Testing second-order perturbation theory for a particle on the 3-sphere

(a) A particle on the unit 3-sphere has H = −∇² + V with V = −(1/2) cos θ − (1/2) cos²θ (ħ²/2m = 1), where θ is the angle from a pole. E₀ is its lowest energy. Let C be the energy through second order in P = V. First order is too high and the second-order term is negative, which suggests E₀ ≥ C. Prove or refute this.
(b) As in (a), with V = −cos θ − (1/2) cos²θ.

Bounds are rounded outwards (lower ones down, upper ones up), and in the proof C is rounded towards E₀. Gaps and percentages come from the rounded numbers as printed.

(a) The ground state has no node, so work among functions of θ alone. Here ∇²ψ = ψ″ + 2ψ′ cot θ, with weight sin²θ. With c = cos θ ∈ [−1, 1], V = −c²/2 − c/2.

Without P = −c²/2 − c/2 the state is φ = 1, at energy 0. Averaging over the normalized measure, ⟨cⁿ⁺²⟩/⟨cⁿ⟩ = (n + 1)/(n + 4) and odd moments vanish, so ⟨c²⟩ = 1/4 and ⟨c⁴⟩ = 1/8. Then the first order is ⟨−c²/2 − c/2⟩ = −1/8. The correction gφ solves −∇²g = c²/2 + c/2 − 1/8, and matching powers gives g = c²/16 + c/6. The second order is
  ⟨g(P + 1/8)⟩ = ⟨−c⁴/32 − 11c³/96 − 29c²/384 + c/48⟩ = −1/256 − 29/1536 = −35/1536
so C = −1/8 − 35/1536 = −227/1536 > −0.14779.

Take ψ = 1 + c/6 + c²/12, so that ψ′ = (−c/6 − 1/6) sin θ. Averaging over the normalized measure, ⟨cⁿ⁺²⟩/⟨cⁿ⟩ = (n + 1)/(n + 4) and odd moments vanish, so ⟨c²⟩ = 1/4, ⟨c⁴⟩ = 1/8 and ⟨c⁶⟩ = 5/64. Then
  norm = ⟨c⁴/144 + c³/36 + 7c²/36 + c/3 + 1⟩ = 1/1152 + 7/144 + 1 = 403/384
  kinetic = ⟨−c⁴/36 − c³/18 + c/18 + 1/36⟩ = −1/288 + 1/36 = 7/288
  potential = ⟨−c⁶/288 − 5c⁵/288 − c⁴/9 − 19c³/72 − 2c²/3 − c/2⟩ = −5/18432 − 1/72 − 1/6 = −1111/6144
and E₀ ≤ (7/288 − 1111/6144)/(403/384) = −2885/19344 < −0.14914. That is less than C, so the claim is false.

A valid lower bound. For real W(θ), integrating ‖ψ′ + Wψ‖² by parts gives H = A†A + U, with A = d/dθ + W and U = V + div W − W², where div W = W′ + 2W cot θ. As A†A ≥ 0, E₀ ≥ inf U, and a number lies under U if the difference can be written with no negative term. With W = ac sin θ, U = a²c⁴ + (−a² + 4a − 1/2)c² − c/2 − a, and inf U is largest near a = 0.251. For W = (c/4) sin θ,
  div W = c² − 1/4 and W² = c²/16 − c⁴/16
  U = c⁴/16 + 7c²/16 − c/2 − 1/4
  U + 2/5 = c⁴/16 + 7c²/16 − c/2 + 3/20 = (5/12)(c − 3/5)² + c⁴/16 + c²/48 ≥ 0
so E₀ ≥ −2/5 = −0.4.

So −0.40000 ≤ E₀ ≤ −0.14914, a gap of 29% of the zero-point energy (0.851). Numerically (uncertified) E₀ ≈ −0.149300. On the same scale the lower bound misses it by 29%, and the upper by 0.019%. C ≈ −0.147786 lies above the numerical E₀ by 0.18% of that scale.

(b) With c = cos θ ∈ [−1, 1], V = −c²/2 − c.

Without P = −c²/2 − c the state is φ = 1, at energy 0. Averaging over the normalized measure, ⟨cⁿ⁺²⟩/⟨cⁿ⟩ = (n + 1)/(n + 4) and odd moments vanish, so ⟨c²⟩ = 1/4 and ⟨c⁴⟩ = 1/8. Then the first order is ⟨−c²/2 − c⟩ = −1/8. The correction gφ solves −∇²g = c²/2 + c − 1/8, and matching powers gives g = c²/16 + c/3. The second order is
  ⟨g(P + 1/8)⟩ = ⟨−c⁴/32 − 11c³/48 − 125c²/384 + c/24⟩ = −1/256 − 125/1536 = −131/1536
so C = −1/8 − 131/1536 = −323/1536 > −0.2103.

Take ψ = 1 + c/3 + c²/6, so that ψ′ = (−c/3 − 1/3) sin θ. Averaging over the normalized measure, ⟨cⁿ⁺²⟩/⟨cⁿ⟩ = (n + 1)/(n + 4) and odd moments vanish, so ⟨c²⟩ = 1/4, ⟨c⁴⟩ = 1/8 and ⟨c⁶⟩ = 5/64. Then
  norm = ⟨c⁴/36 + c³/9 + 4c²/9 + 2c/3 + 1⟩ = 1/288 + 1/9 + 1 = 107/96
  kinetic = ⟨−c⁴/9 − 2c³/9 + 2c/9 + 1/9⟩ = −1/72 + 1/9 = 7/72
  potential = ⟨−c⁶/72 − c⁵/12 − c⁴/3 − 7c³/9 − 7c²/6 − c⟩ = −5/4608 − 1/24 − 7/24 = −1541/4608
and E₀ ≤ (7/72 − 1541/4608)/(107/96) = −1093/5136 < −0.2128. That is less than C, so the claim is false.

A valid lower bound. With W = a sin θ, U = (a² − 1/2)c² + (3a − 1)c − a², and inf U is largest near a = 0.333. For W = (1/3) sin θ,
  div W = c and W² = 1/9 − c²/9
  U = −7c²/18 − 1/9
  U + 1/2 = 7/18 − 7c²/18 = (7/18)(1 − c²) ≥ 0
so E₀ ≥ −1/2 = −0.5.

So −0.5000 ≤ E₀ ≤ −0.2128, a gap of 22% of the zero-point energy (1.29). Numerically (uncertified) E₀ ≈ −0.21496. On the same scale the lower bound misses it by 22%, and the upper by 0.17%. C ≈ −0.21029 lies above the numerical E₀ by 0.36% of that scale.